Two electrons in an elliptic quantum dot in a magnetic field

Two electrons in a trap with frequencies 1 and 1.8, and a magnetic field of cyclotron frequency 1, have the relative Hamiltonian H = p² + ¼[1.25x² + 3.49y²] − 0.5L + λ/r on ℝ², in oscillator units, with λ = 9 and L the angular momentum. E₁ ≤ E₂ ≤ … are its singlet levels that are even under inversion.

Bounds, including ρ, are rounded outwards (lower ones down, upper ones up), and the starting bound on E₉ is lowered by a further 0.001. Gaps come from the printed numbers.

At λ = 0 the modes have frequencies ½[√(2.8² + 1²) ∓ √(0.8² + 1²)], so the levels 0.8463(i + ½) + 2.1269(j + ½), with i + j even, begin with 1.4866 at (0, 0), 3.1792 at (2, 0), 4.4598 at (1, 1), 4.8718 at (4, 0), 5.7404 at (0, 2), 6.1524 at (3, 1), 6.5644 at (6, 0), 7.4330 at (2, 2) and 7.8450 at (5, 1). The tangent 9/r ≥ 13.5/2.64 − 4.5r²/2.64³ takes 0.97827 off each squared trap frequency, leaving modes 0.1226 and 1.8079. So E₁ ≥ 6.078 from 5.1136 + 0.5 × 0.1226 + 0.5 × 1.8079 and E₂ ≥ 6.324 from 5.1136 + 2.5 × 0.1226 + 0.5 × 1.8079.

Trial functions are rᵏ exp(ilθ) exp(−0.35r²), with θ the angle from the x axis and |l| ≤ k ≤ D, where the two lowest powers of l = 0 enter only as 1 + λr to keep ⟨H²⟩ finite. H sends rᵏ to (l² − k²)rᵏ⁻² + λrᵏ⁻¹ + (1.4k + 1.4 − 0.5l)rᵏ + (0.3825 − 0.56 cos²θ)rᵏ⁺², and between l = −2, 0 and 2, cos²θ has diagonal 1/2, 1/2, 1/2 and couplings 1/4 and 1/4.

Levels rise with λ, and if Eₙ₊₁ ≥ ρ, a state with mean η < ρ and variance σ² proves Eₙ ≥ η − σ²/(ρ − η). So start from E₉ ≥ 7.843, and raise λ while the Ritz value of E₈ (D = 28) stays under that.
λ | Ritz values just below η | η − σ²/(ρ − η) | from here on
0.5 | 5.11, 6.08, 6.47, 6.76 | 7.6991 − (3.0×10⁻¹³)/(7.843 − 7.6991) | E₈ ≥ 7.699
2 | 5.71, 5.96, 6.92, 7.26 | 7.5344 − (1.9×10⁻¹⁰)/(7.699 − 7.5344) | E₇ ≥ 7.534
2.5 | 4.77, 5.93, 6.25, 7.17 | 7.4462 − (5.6×10⁻¹⁰)/(7.534 − 7.4462) | E₆ ≥ 7.446
3 | 4.14, 5.07, 6.15, 6.53 | 7.4092 − (2.2×10⁻¹²)/(7.446 − 7.4092) | E₅ ≥ 7.409
4.5 | 4.93, 5.92, 6.80 | 7.3004 − (7.9×10⁻¹²)/(7.409 − 7.3004) | E₄ ≥ 7.3
5.5 | 5.40, 6.43 | 7.2256 − (2.6×10⁻¹¹)/(7.3 − 7.2256) | E₃ ≥ 7.225
7 | 6.05 | 7.1325 − (5.3×10⁻¹²)/(7.225 − 7.1325) | E₂ ≥ 7.132

At λ = 9, take ρ = 7.132. The same inequality, Temple's, now bounds E₁ from the unrounded η and σ². E₁'s gap is relative to its Coulomb shift 5.36.
D | functions | E₁ | σ² for E₁ | gap | time
4 | 12 | [3.63, 7.00] | 0.45 | 63% | 10 ms
6 | 24 | [6.47, 6.88] | 0.10 | 7.6% | 10 ms
8 | 40 | [6.777, 6.847] | 0.020 | 1.3% | 20 ms
12 | 84 | [6.8415, 6.8427] | 0.00034 | 0.022% | 40 ms
16 | 144 | [6.842631, 6.842643] | 3.1×10⁻⁶ | 0.00022% | 70 ms
24 | 312 | [6.842641880, 6.842641881] | 9.3×10⁻¹¹ | 1.9×10⁻⁸% | 0.18 s
Neither 3.1792 nor 6.324 could have served as Temple's ρ for E₁. E₁'s trial state has weights 0.0012, 0.0285, 0.2862, 0.4678, 0.1774, 0.0339, 0.0045, 0.0005 in l = −4, −2, 0, 2, 4, 6, 8, 10, and under 0.0001 in each other l.